Quantum Max Cut on a graph with 7 vertices and 14 edges

On 7 qubits, hᵢⱼ = (1 − SWAPᵢⱼ)/2 projects on a singlet. Bound the top eigenvalue λ of Σ hᵢⱼ over the 14 edges 1–2, 1–3, 2–3, 2–4, 2–5, 2–6, 3–4, 3–5, 3–6, 4–5, 4–6, 5–6, 5–7, 6–7.

Bounds are rounded outwards (lower ones down, upper ones up). Percentages come from the printed bounds, and the share of λ that the matching achieves is rounded down.

Any state's score bounds λ from below. A maximum cut, {1,4,5,6} | {2,3,7}, misses 2–3, 4–5, 4–6, 5–6, and scores 10/2 as a product state. Singlets on the matching 2–6, 3–4, 5–7 leave 1/4 on the other edges, and score 3 + 11/4 = 5.75.

From above, a star of d edges has Σh ≤ (d+1)/2, so the positive parts of 2⟨h⟩ − 1 form a fractional matching. Its dual, yᵢ + yⱼ ≥ 1 with y = 1/2 on every vertex, gives λ ≤ (14 + 3.5)/2 = 8.75.

Squares of Hermitian operators are nonnegative, and expand by h² = h and {hᵢⱼ, hᵢₖ} = (hᵢⱼ + hᵢₖ − hⱼₖ)/2. Images are under the 8 symmetries generated by (5 6), (2 3) and (1 7)(2 5)(3 6).
  (3 − 2(h₁₂ + h₁₃))² = 9 − 6(h₁₂ + h₁₃) − 2h₂₃, weight 22, 2 images
  (8 − 4(h₁₂ + h₂₄) − 5h₂₃ − 3(h₂₅ + h₂₆))² = 64 − 18(h₁₂ + h₂₄) − 20h₂₃ − 15(h₂₅ + h₂₆) − 10(h₁₃ + h₃₄) − 8h₁₄ − 6(h₁₅ + h₁₆ + h₄₅ + h₄₆) − 7.5(h₃₅ + h₃₆) − 4.5h₅₆, weight 6, 4 images
  (3 − 2(h₂₄ + h₂₅ + h₄₅))² = 9 − 6(h₂₄ + h₂₅ + h₄₅), weight 5, 4 images
The weighted sum is ≥ 0, with constant 2×22×9 + 4×6×64 + 4×5×9 = 2112. Dropping non-edges, each coefficient of −h should reach 300:
  1–2, 1–3, 5–7, 6–7: 22×6 + 6×18 + 6×10 = 300
  2–3, 5–6: 22×2 + 2×6×20 + 2×6×4.5 = 338
  2–4, 3–4, 4–5, 4–6: 6×18 + 6×10 + 2×6×6 + 2×5×6 = 300
  2–5, 2–6, 3–5, 3–6: 2×6×15 + 2×6×7.5 + 5×6 = 300
So λ ≤ 2112/300 = 7.04.

Diagonalization certifies 6.58113 ≤ λ ≤ 6.58114. Measured from the lower end, the stars are 33% off and these squares 7.0%. At level k of a hierarchy, a semidefinite program finds the best sum of squares of degree-k polynomials in Paulis or swaps:
  Pauli level 1 (7 moments): λ ≤ 8.3751, 27% off
  swap level 1 (30 moments): λ ≤ 6.7010, 1.8% off
  Pauli level 2 (30 moments): λ ≤ 6.6376, 0.86% off
  swap level 2 (50 moments, 0.2 s): λ ≤ 6.58114, <0.001% off

Uncertified ⟨h⟩ at swap level 1 (in brackets, the top eigenstate), for one edge of each symmetry class: 0.73 (0.70) on 1–2, 0.001 (0.00) on 2–3, 0.40 (0.34) on 2–4, 0.55 (0.60) on 2–5. The relaxation puts 7.673 on the 21 pairs within {1…7}, where a total spin ≥ 1/2 allows (7 − 1)(7 + 3)/8 = 7.5. That constraint alone gives 6.6266, closing 62% of the gap.

Total spin 7/2 scores 0. For each lower total spin S, the top eigenvalue, and its bound from swap level 1 with ⟨hS²⟩ = S(S+1)⟨h⟩ imposed:
  S = 5/2, irrep [6,1], dimension 7 − 1 = 6: x/2 ≈ 3.225, where x² − 8x + 10 = 0; bound 3.225
  S = 3/2, irrep [5,2], dimension 21 − 7 = 14: x/2 ≈ 5.425, where x⁴ − 30x³ + 324x² − 1480x + 2376 = 0; bound 5.435
  S = 1/2, irrep [4,3], dimension 35 − 21 = 14: x/2 ≈ 6.581, where x² − 20x + 90 = 0; bound 6.596
Only S = 1/2 has a bound reaching λ.

By the printed squares alone, the matching achieves 5.75/7.04 ≥ 81.6% of λ.